Quantum Max Cut on a graph with 6 vertices and 6 edges, with weights

On 6 qubits, hᵢⱼ = (1 − SWAPᵢⱼ)/2 projects on a singlet. Bound the top eigenvalue λ of Σ w hᵢⱼ over the 6 edges:
w = 3 on 1–2
w = 2 on 2–3, 4–5, 5–6
w = 1 on 3–4, 3–5

Bounds are rounded outwards (lower ones down, upper ones up). Percentages come from the printed bounds, and the share of λ that the matching achieves is rounded down.

Any state's score bounds λ from below. A maximum cut, {1,3,4,6} | {2,5}, misses 3–4, and scores 10/2 as a product state. Singlets on the matching 1–2, 3–4, 5–6 leave 1/4 on the other edges, and score 6 + 5/4 = 7.25.

From above, a star of d edges has Σh ≤ (d+1)/2, so the positive parts of 2⟨h⟩ − 1 form a fractional matching. Its dual, yᵢ + yⱼ ≥ w with y = 2 on {1,5} and 1 on {2,3} (0 elsewhere), gives λ ≤ (11 + 6)/2 = 8.5.

Squares of Hermitian operators are nonnegative, and expand by h² = h and {hᵢⱼ, hᵢₖ} = (hᵢⱼ + hᵢₖ − hⱼₖ)/2.
  (9 − 7h₁₂ − 4h₂₃)² = 81 − 63h₁₂ − 42h₂₃ − 14h₁₃, weight 10
  (6 − 2h₄₅ − 5h₅₆)² = 36 − 15h₄₅ − 30h₅₆ − 5h₄₆, weight 14
  (3 − 2(h₃₄ + h₃₅ + h₄₅))² = 9 − 6(h₃₄ + h₃₅ + h₄₅), weight 35
The weighted sum is ≥ 0, with constant 10×81 + 14×36 + 35×9 = 1629. Dropping non-edges, each coefficient of −h should reach 210w:
  1–2: 10×63 = 630
  2–3: 10×42 = 420
  3–4: 35×6 = 210
  3–5: 35×6 = 210
  4–5: 14×15 + 35×6 = 420
  5–6: 14×30 = 420
So λ ≤ 1629/210 < 7.7572.

Diagonalization certifies 7.63229 ≤ λ ≤ 7.63230. Measured from the lower end, the stars are 11% off and these squares 1.6%. At level k of a hierarchy, a semidefinite program finds the best sum of squares of degree-k polynomials in Paulis or swaps:
  Pauli level 1 (15 moments): λ ≤ 9.6876, 27% off
  swap level 1 (60 moments): λ ≤ 7.63230, <0.001% off
  Pauli level 2 (60 moments): λ ≤ 7.63230, <0.001% off
  swap level 2 (75 moments, 0.2 s): λ ≤ 7.63230, <0.001% off

Total spin 3 scores 0. For each lower total spin S, the top eigenvalue, and its bound from swap level 1 with ⟨hS²⟩ = S(S+1)⟨h⟩ imposed:
  S = 2, irrep [5,1], dimension 6 − 1 = 5: 3.978; bound 3.978
  S = 1, irrep [4,2], dimension 15 − 6 = 9: 7.281; bound 7.285
  S = 0, irrep [3,3], dimension 20 − 15 = 5: 7.632; bound 7.633
Only S = 0 has a bound reaching λ.

By the printed squares alone, the matching achieves 7.25/7.7572 ≥ 93.4% of λ.